H₅⁴⁺ as an irregular cluster: a lower bound from the local energy of a combination of Slater functions

An electron moves around these fixed nuclei, with positions (x, y, z) in bohr:
  1: charge 1 at (−2.9, −0.9, 0)
  2: charge 1 at (0, −0.4, 0.9)
  3: charge 1 at (1.7, 1.5, 0.2)
  4: charge 1 at (2.4, −1.5, −0.5)
  5: charge 1 at (−1.2, 1.3, −0.6)
E is the ground-state energy. In atomic units, without the constant repulsion between the nuclei, H = −∇²/2 + V, where V is the sum over the nuclei of −(charge)/(distance from the nucleus). Write Δ for ∇².
A variational calculation with many Gaussians gives E ≈ −2.0380 (computed). The task is to prove a lower bound without a basis set.

Terms that are alike share a coefficient, and are written as sums:
  Σ is over all the nuclei
  Σ_C is over nucleus 3
  Σ_K is over the pair (2, 5), 2.6 apart
  Σ_L is over the pair (2, 3), 2.6 apart
  Σ_M is over the pair (1, 5), 2.8 apart
  Σ_N is over the pair (2, 4), 3.0 apart
  Σ_O is over the pair (3, 5), 3.0 apart
  Σ_P is over the pair (1, 2), 3.1 apart
  Σ_T is over the triple (2, 3, 5)
Inside a sum, a, b and d are the electron's distances from the first, second and third nucleus. So |∇a| = 1 and Δa = 2/a, and c = ∇a·∇b is the cosine of the angle between the directions to the two nuclei. Also r² = x² + y² + z².

For a positive function P, which may have cusps but no kink across a surface, the local energy of φ = P is
  W = Hφ/φ = V − ΔP/(2P).
For any state ψ, integration by parts gives ⟨ψ|H − W|ψ⟩ = ∫|∇ψ − ψ∇φ/φ|²/2 ≥ 0, so E ≥ inf W (Barta's inequality). If P is a linear combination of fixed functions, W ≥ a given bound is one linear constraint on the coefficients for each point, so the best bound comes from linear programs, and needs no integrals. Only a few constraints are active. Adding a multiple of f to P changes W at the rate ((V − W)f − Δf/2)/P. The sum of these rates, weighted by the active constraints' Lagrange multipliers, is the rate at which the best bound starts to change, so it gives the coefficient's sign. The exception is an f that outgrows P far away, as a negative coefficient would then make P negative. Limits are for ε → 0⁺. Where W diverges, the constraint is that its leading coefficient is not negative, and the rates are those of that coefficient. The rates use the printed coefficients. Multipliers and optimized values are only computed. The multipliers add up to 1, apart from those where W diverges, and negligible ones are left out. “Proved” means that P > 0 and W ≥ the bound were verified for all configurations by interval arithmetic on boxes, with 1/r as a coordinate far away, and with each pole bounded through its coefficient. Proved bounds are rounded down, and the gaps and their percentages come from the bounds and E as printed.

Far away, W tends to −k²/2 if P falls off as exp(−kr), so the bound can only approach E if k ≤ √(−2E) ≈ 2.02. Start with equal orbitals on all the nuclei, P = Σ(exp(−1.7a)). At a nucleus, W has a pole with coefficient 1.7/P minus the charge. For one nucleus of each kind:
  nucleus 1: P ≈ 1.014, coefficient 0.677
  nucleus 2: P ≈ 1.036, coefficient 0.641
  nucleus 3: P ≈ 1.022, coefficient 0.663
  nucleus 4: P ≈ 1.011, coefficient 0.682
  nucleus 5: P ≈ 1.027, coefficient 0.655
No pole is negative, and E ≥ −2.88 is proved, which leaves a gap of 0.84 to the computed E. W is lowest at (0.2, 0.7, −0.1), 1.5 from nucleus 2, which is constraint (1).

Each new term comes from a scan of simple ones, with exponents and constants sized from the variational calculation. Every candidate in turn is added, with all the coefficients roughly optimized, and is set aside if that fails or makes them very large. One of the rest is picked by how close its bound comes to the computed E, with a penalty for a long formula. The other candidates shown are sampled afterwards, favouring those that gain, but leaving out any that beat it or nearly tie. Pairs of the candidates shown are tried too, though some may be skipped. A pair is kept only if it looks clearly better than those tried that include the term picked and have no tiny coefficient. The search also tries dropping a term that it added earlier. These tries are reported only when they are adopted.

Round 1. About 220 candidates are tried for a term βf, including these:
  f = Σ_M((a − b) exp(−1.7a)), Δf = Σ_M((2/a − 3.4(a − b)/a − 2/b + 3.4(c − 1) + 2.89(a − b)) exp(−1.7a)).
  f = Σ_M(exp(−1.7a)/(5 + b)), Δf = Σ_M((−3.4/(a(5 + b)) + 2.89/(5 + b) − 2/(b(5 + b)²) + 3.4c/(5 + b)² + 2/(5 + b)³) exp(−1.7a)).
  f = exp(−1.7√(5 + r²)), Δf = (2.89r²/(5 + r²) + 1.7r²/((5 + r²)√(5 + r²)) − 5.1/√(5 + r²)) exp(−1.7√(5 + r²)).
  f = y² exp(−1.7√(2 + r²))/(2 + r²), Δf = (2/(2 + r²) − 11.9y²/((2 + r²)√(2 + r²)) − 14y²/(2 + r²)² + 2.89r²y²/(2 + r²)² + 8.5r²y²/((2 + r²)²√(2 + r²)) + 8r²y²/(2 + r²)³) exp(−1.7√(2 + r²)).
With all the coefficients optimized again:
  f | rate at (1) | best β | bound
  Σ_M((a − b) exp(−1.7a)) | −0.00045 | no gain (meaning under about 1% of what is left to gain)
  Σ_M(exp(−1.7a)/(5 + b)) | −0.0013 | no gain
  exp(−1.7√(5 + r²)) | 0.12 | 33 | −2.42
  y² exp(−1.7√(2 + r²))/(2 + r²) | 0.23 | 0.13 | −2.86
Keep exp(−1.7√(5 + r²)), so that P = Σ(exp(−1.7a)) + β exp(−1.7√(5 + r²)).
With β = 30, E ≥ −2.43 is proved, which leaves a gap of 0.39.

Round 2. About 220 candidates are tried for a term γf, including these:
  f = Σ_P(a exp(−1.7b)), Δf = Σ_P((2/a − 3.4a/b + 2.89a − 3.4c) exp(−1.7b)). It outgrows P far away, so γ ≥ 0.
  f = Σ_M(exp(−1.7a − 0.85b)), Δf = Σ_M((−3.4/a − 1.7/b + 0.7225(5 + 4c)) exp(−1.7a − 0.85b)).
  f = x² exp(−1.7√(5 + r²))/(5 + r²), Δf = (2/(5 + r²) − 11.9x²/((5 + r²)√(5 + r²)) − 14x²/(5 + r²)² + 2.89r²x²/(5 + r²)² + 8.5r²x²/((5 + r²)²√(5 + r²)) + 8r²x²/(5 + r²)³) exp(−1.7√(5 + r²)).
  f = Σ_M(exp(−0.85a − 1.7b)), Δf = Σ_M((−1.7/a − 3.4/b + 0.7225(5 + 4c)) exp(−0.85a − 1.7b)).
  f = Σ_O(exp(−1.36a − 0.34b)), Δf = Σ_O((−2.72/a − 0.68/b + 0.1156(17 + 8c)) exp(−1.36a − 0.34b)).
  f = r² exp(−1.7√(5 + r²)), Δf = (6 + 2.89r⁴/(5 + r²) + 1.7r⁴/((5 + r²)√(5 + r²)) − 11.9r²/√(5 + r²)) exp(−1.7√(5 + r²)). It outgrows P far away, so γ ≥ 0.
  f = Σ_P((b − a) exp(−1.7b)), Δf = Σ_P((−2/a + 2/b − 3.4(b − a)/b + 3.4(c − 1) + 2.89(b − a)) exp(−1.7b)).
With all the coefficients optimized again:
  f | best γ | bound
  Σ_P(a exp(−1.7b)) | 0.12 | −2.41
  Σ_M(exp(−1.7a − 0.85b)) | 0.52 | −2.37
  x² exp(−1.7√(5 + r²))/(5 + r²) | 18 | −2.32
  Σ_M(exp(−0.85a − 1.7b)) | 0.72 | −2.37
  Σ_O(exp(−1.36a − 0.34b)) | no gain
  r² exp(−1.7√(5 + r²)) | 2.2 | −2.36
  Σ_P((b − a) exp(−1.7b)) | −0.10 | −2.41
Keep x² exp(−1.7√(5 + r²))/(5 + r²), so that P = Σ(exp(−1.7a)) + β exp(−1.7√(5 + r²)) + γx² exp(−1.7√(5 + r²))/(5 + r²).
With γ = 20 and β = 24, E ≥ −2.33 is proved, which leaves a gap of 0.29.

Round 3. So far k = 1.7. Try other values in P = Σ(exp(−ka)) + β exp(−k√(5 + r²)) + γx² exp(−k√(5 + r²))/(5 + r²), optimizing the coefficients for each:
  k = 1.4: −2.335
  k = 1.6: −2.313
  k = 1.7: −2.320
  k = 1.8: −2.351
  k = 2: −2.470
Keep k = 1.6, so that P = Σ(exp(−1.6a)) + β exp(−1.6√(5 + r²)) + γx² exp(−1.6√(5 + r²))/(5 + r²).
With γ = 10 and β = 16, E ≥ −2.32 is proved, which leaves a gap of 0.28.
At the optimum, the active constraints are:
  (1) (0.9, 1.1, 0.4), 0.92 from nucleus 3: multiplier 0.77
  (2) (0.01, −0.02, 0.61), 0.48 from nucleus 2: multiplier 0.23

Round 4. About 220 candidates are tried for a term δf, including these:
  f = Σ_C(exp(−1.6a)/(1 + a)), Δf = Σ_C((−3.2/(a(1 + a)) + 2.56/(1 + a) − 2/(a(1 + a)²) + 3.2/(1 + a)² + 2/(1 + a)³) exp(−1.6a)).
  f = Σ_N(exp(−1.6a)/(5 + b)), Δf = Σ_N((−3.2/(a(5 + b)) + 2.56/(5 + b) − 2/(b(5 + b)²) + 3.2c/(5 + b)² + 2/(5 + b)³) exp(−1.6a)).
  f = Σ_K(exp(−3a − 3b)), Δf = Σ_K((−6/a − 6/b + 18 + 18c) exp(−3a − 3b)).
  f = Σ_T(exp(−0.54a − 0.54b − 0.54d)).
  f = Σ_L((b − a) exp(−1.6b)), Δf = Σ_L((−2/a + 2/b − 6.4 + 3.2a/b − 2.56a + 2.56b + 3.2c) exp(−1.6b)).
  f = Σ_M(exp(−0.8a − 0.8b)), Δf = Σ_M((−1.6/a − 1.6/b + 1.28(1 + c)) exp(−0.8a − 0.8b)).
  f = Σ_L(exp(−0.8a − 0.8b)), Δf = Σ_L((−1.6/a − 1.6/b + 1.28(1 + c)) exp(−0.8a − 0.8b)).
With all the coefficients optimized again:
  f | rates at (1), (2) | weighted sum | best δ | bound
  Σ_C(exp(−1.6a)/(1 + a)) | −0.083, −0.019 | −0.068 | −0.29 | −2.298
  Σ_N(exp(−1.6a)/(5 + b)) | −0.0092, 0.046 | 0.0035 | no gain
  Σ_K(exp(−3a − 3b)) | −0.000061, 0.0018 | 0.00037 | no gain
  Σ_T(exp(−0.54a − 0.54b − 0.54d)) | 0.086, 0.018 | 0.070 | 2.8 | −2.265
  Σ_L((b − a) exp(−1.6b)) | 0.95, 0.021 | 0.74 | 0.18 | −2.299
  Σ_M(exp(−0.8a − 0.8b)) | −0.0082, −0.026 | −0.012 | no gain
  Σ_L(exp(−0.8a − 0.8b)) | 0.18, 0.054 | 0.15 | 0.067 | −2.303
Keep Σ_T(exp(−0.54a − 0.54b − 0.54d)), so that P = Σ(exp(−1.6a)) + β exp(−1.6√(5 + r²)) + γx² exp(−1.6√(5 + r²))/(5 + r²) + δ Σ_T(exp(−0.54a − 0.54b − 0.54d)).
With δ = 3, γ = 18 and β = 9, E ≥ −2.27 is proved, which leaves a gap of 0.23.
At the optimum, the active constraints are:
  (1) (−0.07, −0.27, 0.34), 0.58 from nucleus 2: multiplier 0.56
  (2) (−2.2, 0.2, −0.2), 1.3 from nucleus 1: multiplier 0.44

Round 5. About 220 candidates are tried for a term ηf, including these:
  f = Σ_P(exp(−1.6a − 0.8b)), Δf = Σ_P((−3.2/a − 1.6/b + 3.2 + 2.56c) exp(−1.6a − 0.8b)).
  f = Σ_K(exp(−1.28a − 0.32b)), Δf = Σ_K((−2.56/a − 0.64/b + 0.1024(17 + 8c)) exp(−1.28a − 0.32b)).
  f = r² exp(−1.6√(5 + r²)), Δf = (6 + 2.56r⁴/(5 + r²) + 1.6r⁴/((5 + r²)√(5 + r²)) − 11.2r²/√(5 + r²)) exp(−1.6√(5 + r²)). It outgrows P far away, so η ≥ 0.
  f = Σ_L(exp(−1.6b)/(5 + a)), Δf = Σ_L((−3.2/(b(5 + a)) + 2.56/(5 + a) − 2/(a(5 + a)²) + 3.2c/(5 + a)² + 2/(5 + a)³) exp(−1.6b)).
  f = r² exp(−1.6√(2 + r²)), Δf = (6 + 2.56r⁴/(2 + r²) + 1.6r⁴/((2 + r²)√(2 + r²)) − 11.2r²/√(2 + r²)) exp(−1.6√(2 + r²)). It outgrows P far away, so η ≥ 0.
  f = Σ_M(ab exp(−0.8a − 0.8b)), Δf = Σ_M((2a/b + 2b/a − 1.6a(2 + c) − 1.6b(2 + c) + 2c + 1.28ab(1 + c)) exp(−0.8a − 0.8b)). It outgrows P far away, so η ≥ 0.
  f = Σ_L(exp(−1.6a − 0.8b)), Δf = Σ_L((−3.2/a − 1.6/b + 3.2 + 2.56c) exp(−1.6a − 0.8b)).
With all the coefficients optimized again:
  f | rates at (1), (2) | weighted sum | best η | bound
  Σ_P(exp(−1.6a − 0.8b)) | −0.0030, 0.0084 | 0.0020 | no gain
  Σ_K(exp(−1.28a − 0.32b)) | 0.20, −0.016 | 0.10 | 1.4 | −2.216
  r² exp(−1.6√(5 + r²)) | −0.081, 0.036 | −0.030 | no gain
  Σ_L(exp(−1.6b)/(5 + a)) | −0.0050, −0.00048 | −0.0030 | −2.9 | −2.257
  r² exp(−1.6√(2 + r²)) | −0.27, 0.079 | −0.12 | no gain
  Σ_M(ab exp(−0.8a − 0.8b)) | −0.094, 0.35 | 0.10 | 0.19 | −2.252
  Σ_L(exp(−1.6a − 0.8b)) | 0.038, −0.0030 | 0.020 | 1.2 | −2.256
Keep Σ_K(exp(−1.28a − 0.32b)), so that P = Σ(exp(−1.6a)) + β exp(−1.6√(5 + r²)) + γx² exp(−1.6√(5 + r²))/(5 + r²) + δ Σ_T(exp(−0.54a − 0.54b − 0.54d)) + η Σ_K(exp(−1.28a − 0.32b)).
With η = 1, δ = 2.2, γ = 28 and β = 13, E ≥ −2.219 is proved, which leaves a gap of 0.18.

So far, P = Σ(exp(−1.6a)) + 13 exp(−1.6√(5 + r²)) + 28x² exp(−1.6√(5 + r²))/(5 + r²) + 2.2 Σ_T(exp(−0.54a − 0.54b − 0.54d)) + Σ_K(exp(−1.28a − 0.32b))
gives E ≥ −2.219. The gap is 8.9% of the binding energy, −E.

The search went further. Those steps are left out, as each gained little or was not proved, but they did lead to a better bound. The best one proved is E ≥ −2.178, which leaves a gap of 0.14, and comes from
  P = Σ(exp(−1.6a)) + 9.9 exp(−1.6√(5 + r²)) + 24x² exp(−1.6√(5 + r²))/(5 + r²) + 2.9 Σ_T(exp(−0.54a − 0.54b − 0.54d)) + Σ_K(exp(−1.28a − 0.32b)) + 0.1 Σ_N((a − b) exp(−1.6a)) + 0.1 Σ_M((a − b) exp(−1.6a)).